First stop band for sound in a laminate of five layers

Longitudinal waves cross an infinite laminate of period 1, obeying −(p u′)′ = λ w u with λ = (2πν)². Its layers have thicknesses d = 0.15, 0.15, 0.15, 0.3 and 0.25, moduli p = 50, 1, 4, 10 and 2, and densities w = 5, 1.5, 12, 2 and 8. Bound the frequencies ν₁ and ν₂ at the edges of the first gap.

Bounds are rounded outwards (lower ones down, upper ones up). Percentages come from the printed numbers, and those after “at least” are rounded down.

The edges are the two lowest antiperiodic eigenvalues λⱼ = 1/xⱼ, and by Hadamard's theorem the period's transfer matrix has (2 + tr T)/4 = Π(1 − λxⱼ). A layer with r = d/p, m = wd and φ² = λrm multiplies (u, pu′) by [[cos φ, r sin φ/φ], [−λm sin φ/φ, cos φ]]. The running product T is a power series with exact rational coefficients, shown here cut short and rounded:

through layer | r | m | T₁₁ | T₁₂ | T₂₁ | T₂₂
1 | 0.003 | 0.75 | 1 − 0.001125λ + 2.1094×10⁻⁷λ² | 0.003 − 1.1250×10⁻⁶λ | −0.75λ + 0.00028125λ² | 1 − 0.001125λ + 2.1094×10⁻⁷λ²
2 | 0.15 | 0.225 | 1 − 0.1305λ + 0.00074166λ² | 0.153 − 0.0010643λ | −0.975λ + 0.014456λ² | 1 − 0.018675λ + 7.0706×10⁻⁵λ²
3 | 0.0375 | 1.8 | 1 − 0.20081λ + 0.0062893λ² | 0.1905 − 0.0073502λ | −2.775λ + 0.30251λ² | 1 − 0.327825λ + 0.0059047λ²
4 | 0.03 | 0.6 | 1 − 0.29306λ + 0.017435λ² | 0.2205 − 0.018989λ | −3.375λ + 0.449775λ² | 1 − 0.451125λ + 0.013622λ²
5 | 0.125 | 2 | 1 − 0.83994λ + 0.13047λ² | 0.3455 − 0.10815λ | −5.375λ + 1.5411λ² | 1 − 1.0171λ + 0.12897λ²

The full, unrounded product has
(2 + tr T)/4 ≈ 1 − 0.4642656 λ + 0.06486064 λ² − 0.003214410 λ³ + 8.028786×10⁻⁵ λ⁴ − 1.208146×10⁻⁶ λ⁵ + …

The xⱼ are the Green's operator's eigenvalues, all positive, and Newton's identities give its traces sₙ = Σ xⱼⁿ:
s₁ = Σr Σm/4 = 0.3455×5.375/4 = 0.464265625
s₂ ≈ 0.4642656 s₁ − 0.06486064 × 2 ≈ 0.08582128
s₃ ≈ 0.4642656 s₂ − 0.06486064 s₁ + 0.003214410 × 3 ≈ 0.01937453
s₄ ≈ 0.4642656 s₃ − 0.06486064 s₂ + 0.003214410 s₁ − 8.028786×10⁻⁵ × 4 ≈ 0.004599693
s₅ ≈ 0.4642656 s₄ − 0.06486064 s₃ + 0.003214410 s₂ − 8.028786×10⁻⁵ s₁ + 1.208146×10⁻⁶ × 5 ≈ 0.001123465

Since x₁ ≤ s₁, ν₁ ≥ 0.233 (Lyapunov, Krein). The ratio sₙ/sₙ₋₁ bounds x₁ from below, being a weighted mean of the xⱼ. Likewise the roots of (s₃ − xs₂)(s₅ − xs₄) = (s₄ − xs₃)² are Ritz values, and bound x₁ and x₂ from below. From these s₂ to s₅, x² − 0.376710x + 0.0314478 ≈ 0, so x₁ ≥ 0.25183 and x₂ ≥ 0.124. Each leaves less of s₅ for the other: x₁⁵ + x₂⁵ ≤ s₅, with x₂ ≤ x₁, gives x₁ ≤ 0.25575 and x₂ ≤ 0.162. The exact traces confirm all four. Without rounding, in terms of ν = 1/(2π√x), and ending at other traces, against a true gap of about 0.105677 (uncertified, from the roots of 2 + tr T):

last trace | ν₁ | ν₂ | share of the gap proved
1 | ≥ 0.233 | ≥ 0.330 | none
2 | [0.294, 0.371] | ≥ 0.349 | none
3 | [0.307, 0.335] | ≥ 0.356 | 19.9%
4 | [0.311, 0.325] | [0.367, 0.717] | 39.7%
5 | [0.3147, 0.3172] | [0.395, 0.451] | 73.6%
6 | [0.31550, 0.31574] | [0.4156, 0.4252] | 94.5%
7 | [0.315578, 0.315599] | [0.4203, 0.4219] | 99.1%
8 | [0.3155850, 0.3155869] | [0.42111, 0.42136] | 99.9%
9 | [0.3155856, 0.3155859] | [0.421238, 0.421277] | 99.98%

Nine traces take 11 ms and forbid 0.3155859 < ν < 0.421238, a band 29% as wide as its central frequency. By their upper bounds, the two edges supply at least 54% and 30% of s₁, and 84% and 15% of s₃. The travel time is Σ√(rm) ≈ 0.0474 + 0.184 + 0.260 + 0.134 + 0.500, so Bragg's condition gives ν ≈ 0.444, above the gap.